The 5fσ level of NeH¹⁰⁺ at R = 3 bohr

An electron in ℝ³ has H = −½Δ − 10/r_A − 1/r_B in atomic units, with A and B fixed 3 apart. In ξ = (r_A+r_B)/3 and η = (r_B−r_A)/3, 5fσ has axial angular momentum m = 0, one node in ξ and 3 nodes in η. We enclose the 5fσ eigenvalue E.

Bounds are rounded outwards (lower ones down, upper ones up). Gaps and percentages come from the printed numbers, unless stated otherwise.

At R = 0 the level is the 5f state of charge 11, at −121/50. 2sσ, 3pσ, 4dσ and 5fσ never cross, so at large R they end at −25/2 (n = 2 on A), −50/9 (n = 3 on A), −25/8 (n = 4 on A) and −2 (n = 5 on A), 5fσ with parabolic numbers n₁ = 1, n₂ = 3.

With E = −(2/9)p², 2r_Ar_B(H−E) splits into
X = −∂(ξ²−1)∂ + p²(ξ²−1) − 33ξ on ξ > 1 and Y = −∂(1−η²)∂ + p²(1−η²) − 27η on |η| < 1.
Let α be X's second eigenvalue, and β Y's fourth. Both grow with p, and they cancel at the p of 5fσ. So any p and λ with α ≥ λ ≥ −β prove E ≥ −(2/9)p², and the reverse inequalities prove the reverse.

For a lower bound take p = 3.33 and λ = −23.75, and put ν = 33/2p = 550/111 and x = 6.66(ξ−1). Expand in Laguerre functions, f = e^(−x/2) Σ cₖLₖ(x). X is the diagonal 13.32(k+1/2) − ν(ν−1) − 33, plus D†D with D = x d/dx + x/2 − 439/111. D†D is a sum of squares that link neighbouring k. Dropping the squares that reach k ≥ 4 can only lower X + 23.75. It leaves a diagonal tail ≥ 31.0 and this form, exact in the proof and rounded here:
−22.19c₀² − 8.867c₁² + 4.453c₂² + 17.77c₃² + (3.955c₀ + c₁)² + (2.955c₁ + 2c₂)² + (1.955c₂ + 3c₃)².
Gaussian elimination, here and below on the exact form, gives the pivots −6.54 (c₀), 3.26 (c₁), 1.55 (c₂), 4.51 (c₃). Each negative one counts an eigenvalue under λ, and with one negative pivot, α ≥ −23.75.

On series Σ (2l+1)uₗPₗ(η) of Legendre polynomials, Y − 23.75 has the form Σ [(2l+1)(l²+l−50.75)uₗ² + 27(l+1)(uₗ−uₗ₊₁)² + 11.0889(l+1)(l+2)(uₗ−uₗ₊₂)²/(2l+3)]. Dropping the squares that reach l ≥ 9 leaves a tail ≥ 39.25 and this symmetric 9×9 band matrix:
l | diagonal | to l+1 | to l+2 | pivot
0 | −16.36 | −27 | −7.393 | −16.4
1 | −51.94 | −54 | −13.31 | −7.38
2 | −62.35 | −81 | −19.01 | 178
3 | −44.30 | −108 | −24.64 | −20.5
4 | 15.50 | −135 | −30.24 | 590
5 | 129.2 | −162 | −35.83 | 159
6 | 308.9 | −189 | −41.40 | 142
7 | 519.6 | −216 | – | 152
8 | 618.6 | – | – | 84.7
With 3 negative pivots, β ≥ 23.75 and E ≥ −(2/9)(3.33)² ≥ −2.465.

For an upper bound keep every square, but set the coefficients with k ≥ 4 or l ≥ 9 to zero, which can only raise α and β. At p = 3.3, λ = −24 and ν = 5, X + 24 gives
−22.4c₀² − 9.2c₁² + 4c₂² + 17.2c₃² + (4c₀ + c₁)² + (3c₁ + 2c₂)² + (2c₂ + 3c₃)² + c₃²,
with pivots −6.40 (c₀), 3.30 (c₁), 1.09 (c₂), −5.80 (c₃), so α < −24. Y − 24 gives Σ [(2l+1)(l²+l−51)uₗ² + 27(l+1)(uₗ−uₗ₊₁)² + 10.89(l+1)(l+2)(uₗ−uₗ₊₂)²/(2l+3)]:
l | diagonal | to l+1 | to l+2 | pivot
0 | −16.74 | −27 | −7.26 | −16.7
1 | −52.93 | −54 | −13.07 | −9.38
2 | −64.07 | −81 | −18.67 | 130
3 | −46.73 | −108 | −24.2 | −32.3
4 | 12.37 | −135 | −29.7 | 392
5 | 125.4 | −162 | −35.18 | 137
6 | 304.4 | −189 | −40.66 | 101
7 | 561.3 | −216 | – | 19.3
8 | 908.2 | – | – | −4062
With 4 negative pivots, β < 24 and E < −2.420.

Keeping N Laguerre and L Legendre terms, and tuning p, gives these bounds on E. The spreads are the distances between the two bounds on α, and on β, at the true p.
N | L | α spread | β spread | lower | upper | gap/(−E) | time
0 | 0 | – | – | −15.4 | none | – | 5 ms
3 | 5 | 0.8 | 15 | −3.89 | −2.00 | 78% | 7 ms
3 | 7 | 0.8 | 3 | −2.64 | −2.34 | 12% | 8 ms
4 | 9 | 0.008 | 0.2 | −2.455 | −2.435 | 0.82% | 8 ms
4 | 11 | 0.008 | 0.002 | −2.43875 | −2.43780 | 0.039% | 10 ms
5 | 13 | 2×10⁻⁸ | 4×10⁻⁶ | −2.43807860 | −2.43807819 | 1.7×10⁻⁵% | 9 ms
5 | 15 | 2×10⁻⁸ | 4×10⁻⁹ | −2.4380782144 | −2.4380782119 | 1.0×10⁻⁷% | 8 ms
The first row, with no squares, solves 6p + 16.5/p − 272.25/p² = 48. With long cuts but one whole group of squares omitted, the bound is −7.35 without 27(1−η) (201% too low), −3.57 without p²(1−η²) (46% too low) and −3.10 without D†D (27% too low).

Uncertified, the eigenfunctions of X and Y for 5fσ have ⟨ξ⟩ = 1.567, ⟨ξ²⟩ = 2.742, ⟨η⟩ = −0.152 and ⟨η²⟩ = 0.353. So ⟨1/r_A⟩ = (2/3)(1.567 − 0.152)/(2.742 − 0.353) = 0.395, ⟨1/r_B⟩ = (2/3)(1.567 + 0.152)/(2.742 − 0.353) = 0.480. Their unrounded values give ⟨−½Δ⟩ = 1.99 and, by the virial theorem, dE/dR = 0.15.

Stretching NeH¹⁰⁺ in 5fσ, cuts that reach a gap of 0.01% before rounding give:
R | p | N | L | E
1.5 | 1.7 | 5 | 9 | [−2.6058, −2.6056]
3 | 3.3 | 5 | 11 | [−2.4383, −2.4380]
5 | 5.3 | 4 | 14 | [−2.2503, −2.2500]
8 | 8.3 | 4 | 17 | [−2.1470, −2.1468]
12 | 12 | 4 | 20 | [−2.0935, −2.0934]
25 | 25 | 4 | 28 | [−2.0425, −2.0423]
At R = 1.5 the level is below both its limits, so neither −121/50 nor −2 bounds it from below.